The one-dimensional soft-Coulomb model of [H–H–He–H–H]²⁺

Four electrons on a continuous line repel by w(r) = 1/√(r² + 1), in atomic units. Fixed nuclei of charges 1, 1, 2, 1 and 1 at x = −5, −2.5, 0, 2.5 and 5 attract each with v(x) = −1/√((x + 5)² + 1) − 1/√((x + 2.5)² + 1) − 2/√(x² + 1) − 1/√((x − 2.5)² + 1) − 1/√((x − 5)² + 1). E is the lowest singlet, and E′ the lowest triplet. Nuclear repulsion is not included.

Bounds, including those on v, orbital energies and Onsager's cost, are rounded outwards (lower ones down, upper ones up). Gaps and the percentage recovered come from the printed numbers.

Cutting the line at ±12 with Neumann conditions can only lower E, and v ≥ −0.540 outside. With one, two, three or four electrons out there, their repulsion dropped and the rest bounded as below, the energy is at least −6.234 − 0.540 = −6.774, −4.747 − 2 × 0.540 = −5.827, −2.699 − 3 × 0.540 = −4.319 or −4 × 0.540 = −2.160. So a lower bound for |x| < 12 holds on the whole line, up to −6.774.

At the nuclei, v(0) = −1/√26 − 1/√7.25 − 2 − 1/√7.25 − 1/√26 = −3.135, v(2.5) = −1/√57.25 − 1/√26 − 2/√7.25 − 1 − 1/√7.25 = −2.442 and v(5) = −1/√101 − 1/√57.25 − 2/√26 − 1/√7.25 − 1 = −1.995. Inside the cuts, orbitals 1 to 6 have energies of at least −2.699, −2.231, −2.014, −1.754, −1.566, −1.301. Dropping w gives E ≥ −2 × 2.699 − 2 × 2.231 = −9.860.

Onsager: w is positive definite, so the four electrons with countercharges 0.5, 0.8, 1.2, 0.8 and 0.5 at −5, −2.5, 0, 2.5 and 5 have energy ≥ 0, self-terms included. In place of their repulsion, v becomes −0.5/√((x + 5)² + 1) − 0.2/√((x + 2.5)² + 1) − 0.8/√(x² + 1) − 0.2/√((x − 2.5)² + 1) − 0.5/√((x − 5)² + 1), at a cost of ½(4 + 0.5² + 0.8² + 1.2² + 0.8² + 0.5²)w(0) + 2.72w(2.5) + 1.84w(5) + 0.8w(7.5) + 0.25w(10) ≤ 5.112. The new levels inside the cuts give E ≥ −2 × 0.898 − 2 × 0.688 − 5.112 = −8.284, recovering 64% of w's effect (about 2.47).

A preliminary trial state gives E ≤ −7.38. Bazley's inequality w ≥ P[P(w + c)⁻¹P]⁻¹P − c holds for any projection P and shift c > 0. If P keeps the orbital products with energy under the cutoff −7.38 + 6c, all others stay at or above −7.38, and a finite matrix gives the bound. Projected singly, the pairs in the orbitals (1,1,2,2), even or odd under exchange, would trade means for harmonic means:
pair | number | ⟨w⟩ | 1/⟨1/(w + 0.1)⟩ − 0.1
(1,1) even | 1 | 0.712 | 0.640
(1,2) odd | 3 | 0.494 − 0.090 ≈ 0.404 | 0.361
(1,2) even | 1 | 0.494 + 0.090 ≈ 0.584 | 0.496
(2,2) even | 1 | 0.487 | 0.365
First order is about −9.860 + 0.712 + 3 × 0.404 + 0.584 + 0.487 ≈ −6.865. The cutoff −6.78 keeps 273 singlets and gives −7.401. The best trial state's main configurations in the first eight orbitals have these uncertified weights.
orbitals | energy | in that matrix's lowest state | in the best trial state
(1,1,2,4) | −2 × 2.699 − 2.231 − 1.754 = −9.383 | 0.3349 | 0.3340
(1,1,2,2) | −2 × 2.699 − 2 × 2.231 = −9.860 | 0.2434 | 0.2423
(1,1,3,3) | −2 × 2.699 − 2 × 2.014 = −9.426 | 0.1741 | 0.1708
(1,1,3,5) | −2 × 2.699 − 2.014 − 1.566 = −8.978 | 0.0854 | 0.0846
(1,1,4,4) | −2 × 2.699 − 2 × 1.754 = −8.906 | 0.0760 | 0.0760
(1,2,2,3) | −2.699 − 2 × 2.231 − 2.014 = −9.175 | 0.0232 | 0.0249
(1,1,2,6) | −2 × 2.699 − 2.231 − 1.301 = −8.930 | 0.0168 | 0.0168
all others | – | 0.0462 | 0.0506

Rayleigh–Ritz with walls at ±12 gives upper bounds, and gaps are relative to w's effect, 2.47.
c | cutoff | Neumann states | lower | upper | gap | time
0.1 | −6.78 | 273 | −7.4005 | −7.3928 | 0.31% | 0.11 s
0.3 | −5.58 | 899 | −7.3963 | −7.3939 | 0.097% | 0.48 s
At the fixed cutoff −6.78, c = 0.005 gives −7.4023, c = 0.05 gives −7.4013, c = 0.1 gives −7.4005 and c = 0.11 gives only the omitted states' −6.78 − 6 × 0.11 = −7.44. Altogether −7.3963 ≤ E ≤ −7.3939.

The same method encloses the other state.
state | bound without w (inside the cuts) | main orbitals and weight | lower | upper | minus E
lowest triplet | −9.643 | (1,1,2,3), 44% | −7.3810 | −7.3785 | [0.0129, 0.0178]

Moving the five nuclei gives:
spacings | nuclear repulsion | that plus E | E′ − E (≥ 0 by Lieb–Mattis)
1.5, 1.5, 1.5, 1.5 | 6w(1.5) + 5w(3) + 2w(4.5) + w(6) = 5.5076 | [−3.6649, −3.6615] | [0.1589, 0.1661]
2, 2, 2, 2 | 6w(2) + 5w(4) + 2w(6) + w(8) = 4.3488 | [−3.8083, −3.8057] | [0.0524, 0.0601]
2.5, 2.5, 2.5, 2.5 | 6w(2.5) + 5w(5) + 2w(7.5) + w(10) = 3.57276 | [−3.8236, −3.8211] | [0.0129, 0.0178]
3, 3, 3, 3 | 6w(3) + 5w(6) + 2w(9) + w(12) = 3.0233 | [−3.7957, −3.7902] | [0, 0.0093]
4, 4, 4, 4 | 6w(4) + 5w(8) + 2w(12) + w(16) = 2.3039 | [−3.7034, −3.6939] | [0, 0.0112]
So along this path the total has a local minimum between (2, 2, 2, 2) and (3, 3, 3, 3).